Random pinning in a harmonic honeycomb bilayer: the zero-point energy

Atoms of mass 1 on the infinite honeycomb bilayer (one layer directly above the other) have one displacement x each. A site has 3 in-plane bonds and 1 interlayer bond. A bond costs ½K(x_i − x_j)², with K = 1 (in-plane) and 1 (interlayer), and each site has a tether 2x². Independently, with probability 1/4, each tether is removed.
Bound the quantum ground-state energy per atom, e, with ħ = 1.

Bounds and ranges, including those in percent, are rounded outwards (lower ends down, upper ends up). Gaps and other percentages come from the printed bounds.

Let ξ = 1 or 0 be the factor on a tether's stiffness, so that ξ_k = ⟨ξᵏ⟩ = 3/4 for every k ≥ 1. With D the force-constant matrix in mass-weighted coordinates, e = ½ tr √D per atom. This is 1.402660 to 1.402661 if every ξ = 1, and 0.958927 to 0.958954 if every ξ = 0. It is jointly concave in the ξ's and, as a trace norm, jointly convex in their square roots. By Jensen's inequality, the uniform crystal with ξ = 3/4 gives e ≤ 1.3086, and that with ξ = 9/16 = ⟨√ξ⟩² gives e ≥ 1.2327. Raising one ξ lowers D^(−1/2), and with it the slope of e in any other, so e is also concave in the probability. Two pure domains thus give e ≥ 3/4 × 1.402660 + 1/4 × 0.958927 ≥ 1.2917.

At most μ₀ = 1 mode per atom can have ω > 0. The moments μ_k = tr Dᵏ per atom are sums over closed walks on the atoms. Staying has the weight (4 + 4ξ)/m, and stepping along a bond −K/m. Using one tether j times brings a factor ξ_j:
μ₁ = 4 + 4ξ₁ = 7
μ₂ = 20 + 32ξ₁ + 16ξ₂ = 56
μ₃ = 112 + 240ξ₁ + 192ξ₂ + 64ξ₃ = 484
μ₄ = 674 + 1792ξ₁ + 1792ξ₂ + 128ξ₁² + 1024ξ₃ + 256ξ₄ = 4394

Now 2e sums ω over the modes, and μ_k sums ω²ᵏ. By Hölder's inequality, e ≤ ½√(μ₀μ₁) ≤ 1.3229 and e ≥ ½√(μ₁³/μ₂) ≥ 1.2374. Polynomials that are nonnegative for ω ≥ 0 and have no odd power beyond ω, summed over the modes, do better:
(ω − 2)²(ω − 3)²(ω² + 10ω + 31) = ω⁶ − 32ω⁴ + 583ω² − 1500ω + 1116 ≥ 0, so 3000e ≤ 1116μ₀ + 583μ₁ − 32μ₂ + μ₃, or e ≤ 1.2964.
ω(ω − 2)²(ω − 3)²(31ω³ + 310ω² + 1111ω + 1500) = 31ω⁸ − 842ω⁶ + 8623ω⁴ − 50004ω² + 54000ω ≥ 0, so 108000e ≥ 50004μ₁ − 8623μ₂ + 842μ₃ − 31μ₄, or e ≥ 1.2819.

Such polynomials with n double roots need the moments up to μ_2n, and the best roots are Gauss nodes. The moments are exact, from an expansion in the fluctuations of ξ with the listed number of terms.
n | μ_2n/μ_(2n−1) | terms | e ≥ | e ≤ | gap/upper bound | seconds from n − 1 to n
2 | 9.08 | 23 | 1.2851 | 1.2964 | 0.87% | 0.002
3 | 9.65 | 76 | 1.29278 | 1.29459 | 0.14% | 0.003
4 | 10.0 | 236 | 1.29401 | 1.29441 | 0.031% | 0.004
5 | 10.3 | 713 | 1.294281 | 1.294372 | 0.0070% | 0.006
6 | 10.5 | 2111 | 1.294345 | 1.294367 | 0.0017% | 0.01
7 | 10.7 | 6161 | 1.294359 | 1.294366 | 0.00054% | 0.04
In all, 1.294359 ≤ e ≤ 1.294366.

The random mixture lies 0.203% to 0.205% above two pure domains. At other probabilities, with n = 12:
probability | μ₁ | μ₂ | e ≥ | e ≤ | excess over domains
0.1 | 7.6 | 63.2 | 1.359485 | 1.359486 | 0.087% to 0.089%
0.5 | 6 | 44 | 1.184731 | 1.184732 | 0.332% to 0.334%
0.75 | 5 | 32 | 1.073334 | 1.073341 | 0.322% to 0.326%
0.9 | 4.4 | 24.8 | 1.005223 | 1.005275 | 0.189% to 0.197%